Finite-size gap criteria for an AKLT chain with biaxial anisotropy

On an infinite chain with the Cartesian spin-1 states |x⟩, |y⟩, |z⟩, Ω has amplitudes ⋯A(s₁)A(s₂)⋯, where
A(x) = [[0,2], [2,0]]
A(y) = [[0,3], [−3,0]]
A(z) = [[5,0], [0,−5]]
In H = Σhᵢ, each h projects 2 adjacent sites on the kernel of their density matrix in Ω. Bound the bulk gap Δ.

All bounds are rounded outwards (lower ones down, upper ones up). The percentage width comes from the printed bounds, as does the factor after “at least”, which is rounded down.

The entries of A(s₁)A(s₂) give the 2-site states that occur in Ω:
(1,1): 4|xx⟩ − 6|xy⟩ + 6|yx⟩ − 9|yy⟩ + 25|zz⟩
(1,2): −10|xz⟩ − 15|yz⟩ + 10|zx⟩ + 15|zy⟩
(2,1): 10|xz⟩ − 15|yz⟩ − 10|zx⟩ + 15|zy⟩
(2,2): 4|xx⟩ + 6|xy⟩ − 6|yx⟩ − 9|yy⟩ + 25|zz⟩
They span 4 of 9 dimensions. Products of length 2 span all 2×2 matrices and 3 sites have exactly 4 zero-energy states. So on any longer stretch those differ only by their end indices, and Ω is the infinite chain's only one. The range of h is the orthogonal complement, spanned by these orthogonal vectors (squared norms in brackets):
φ₁ = 4|xx⟩ − |yy⟩ − |zz⟩ (18); φ₂ = 17|xx⟩ + 52|yy⟩ + 16|zz⟩ (3249)
φ₃ = |xy⟩ + |yx⟩ (2)
φ₄ = |xz⟩ + |zx⟩ (2)
φ₅ = |yz⟩ + |zy⟩ (2)

H² is H plus anticommutators, and only those of overlapping terms can be negative. Projectors obey {h₁,h₂} ≥ −c(h₁ + h₂), where c² is the largest eigenvalue x < 1 of h₁h₂. Its distinct blocks with such an x above 0, with the inner products of the unnormalized vectors:
φ₁|x⟩, φ₂|x⟩, φ₃|y⟩, φ₄|z⟩ against |x⟩φ₁, |x⟩φ₂, |y⟩φ₃, |z⟩φ₄: [[16,68,−1,−1], [68,289,52,16], [−1,52,1,0], [−1,16,0,1]]; (521284x − 119025)(4x − 1)(x − 1)² = 0; x = 1/4
φ₁|y⟩, φ₂|y⟩, φ₃|x⟩, φ₅|z⟩ against |y⟩φ₁, |y⟩φ₂, |x⟩φ₃, |z⟩φ₅: [[1,−52,4,−1], [−52,2704,17,16], [4,17,1,0], [−1,16,0,1]]; (130321x − 19600)(4x − 1)(x − 1)² = 0; x = 1/4
φ₁|z⟩, φ₂|z⟩, φ₄|x⟩, φ₅|y⟩ against |z⟩φ₁, |z⟩φ₂, |x⟩φ₄, |y⟩φ₅: [[1,−16,4,−1], [−16,256,17,52], [4,17,1,0], [−1,52,0,1]]; (130321x − 17424)(4x − 1)(x − 1)² = 0; x = 1/4
φ₃|z⟩, φ₄|y⟩, φ₅|x⟩ against |z⟩φ₃, |y⟩φ₄, |x⟩φ₅: [[0,1,1], [1,0,1], [1,1,0]]; (4x − 1)²(x − 1) = 0; x = 1/4
So c ≤ 1/2: H² ≥ (1 − 2c)H just fails.

Finite-size criteria. Let εₘ be the least nonzero level of m consecutive terms. Here ε₆ ≥ 0.1221, so for weights wⱼ the translates of (Σwⱼhⱼ)² sum to at least ε₆(Σwⱼ)²H/6, by Cauchy–Schwarz. That sum counts the products of terms n apart with weight qₙ = Σwⱼwⱼ₊ₙ. Compared with q₁H², it lacks only products of commuting terms, which are ≥ 0, and h² = h bounds its excess.
Knabe's flat weights: w = (1, 1, 1, 1, 1, 1), q = (6, 5, 4, 3, 2, 1), so 5H² + H ≥ (6²/6)·0.1221H, which is empty unless ε₆ > 1/6.
Gosset and Mozgunov's j(m + 1 − j): w = (3, 5, 6, 6, 5, 3), q = (140, 126, 96, 61, 30, 9), so 126H² + 14H ≥ (28²/6)·0.1221H, and Δ ≥ 0.0155.

The transfer map E(X) = ΣA(s)XA(s)ᵀ is [[25,13], [13,25]] on X₁₁,X₂₂ and [[−25,−5], [−5,−25]] on X₁₂,X₂₁. From (x + 30)(x + 20)(x − 12)(x − 38) = 0 its top eigenvalue is λ = 38, with left eigenvector L = diag(1, 1) and right R = diag(1, 1). The next in modulus is −30, so the correlation length is 4.23.

Upper bound. Superpose, with phases zˣ = e^(ikx), the states in which site x has B in place of A, where B(x) = 0, B(y) = 4e₁₁, B(z) = 3e₁₂ − 3e₂₁ in matrix units eᵢⱼ. A term of H feels only the copies with B under it, and each φ contributes:
φ | N = ⟨φ|BA + zAB⟩ | tr(N†LNR)/‖φ‖²
φ₁ | (3−15z)e₁₂ + (15−3z)e₂₁ | 26 − 10 cos k
φ₂ | (384+240z)e₁₂ + (−240−384z)e₂₁ | 45568/361 + (40960/361) cos k
φ₃ | 8e₁₂ + 8ze₂₁ | 64
φ₄ | (6−6z)e₁₁ + (−6+6z)e₂₂ | 72 − 72 cos k
φ₅ | (11+11z)e₁₁ + (−9−9z)e₂₂ | 202 + 202 cos k
The sum 490.23 + (84280/361) cos k, over λ²tr(LR) = 2888, is the energy per site: 0.08891 at k = π. Copies 0,1,2,3 sites apart overlap by 17/38, −405/1444, 0.228, −0.183, and the Fourier sum of all overlaps is the squared norm per site, 493/152. So Δ ≤ 0.0275. The single mode Σₓe^(ikx)(Oₓ − ⟨O⟩)Ω with O = |z⟩⟨y| and k = π gives 0.0779. Optimizing B on 1, 2, 3, 4, 5 sites (8, 24, 72, 216, 648 parameters, 2 s) gives Δ ≤ 0.0273, 0.0272, 0.0272, 0.0272, 0.0272 at k = π.

The lower bounds from each length follow, except Knabe's, which is never positive. A semidefinite program also finds a γ for which H² − γH splits into positive m-term pieces and positive distant products, so Δ ≥ γ.
m | largest matrix | εₘ ≥ | Gosset–Mozgunov | unknowns in the program | γ | seconds
2 | 7 | 1/2 | none | 6 | none | 0.01
3 | 21 | 0.3038 | 0.00527 | 78 | 0.0164 | 0.06
4 | 61 | 0.2085 | 0.0101 | 780 | 0.0227 | 0.6
5 | 183 | 0.1551 | 0.0133 | 7260 | 0.0255 | 78
6 | 547 | 0.1221 | 0.0155 | – | not run | 1

So 0.0255 ≤ Δ ≤ 0.0272, a width of 6.3% of the upper bound. The level ε₆ exceeds Δ by a factor of at least 4.4.

Multiplying A(x) by t and rebuilding h gives these brackets, from γ on 4 terms and B on 4 sites:
t | correlation length | Δ
1/3 | 38.2 | 0.000279 to 0.000342
1/2 | 17.0 | 0.00141 to 0.00173
1 | 4.23 | 0.0227 to 0.0272
2 | 2.24 | 0.0877 to 0.0901
3 | 3.36 | 0.0414 to 0.0423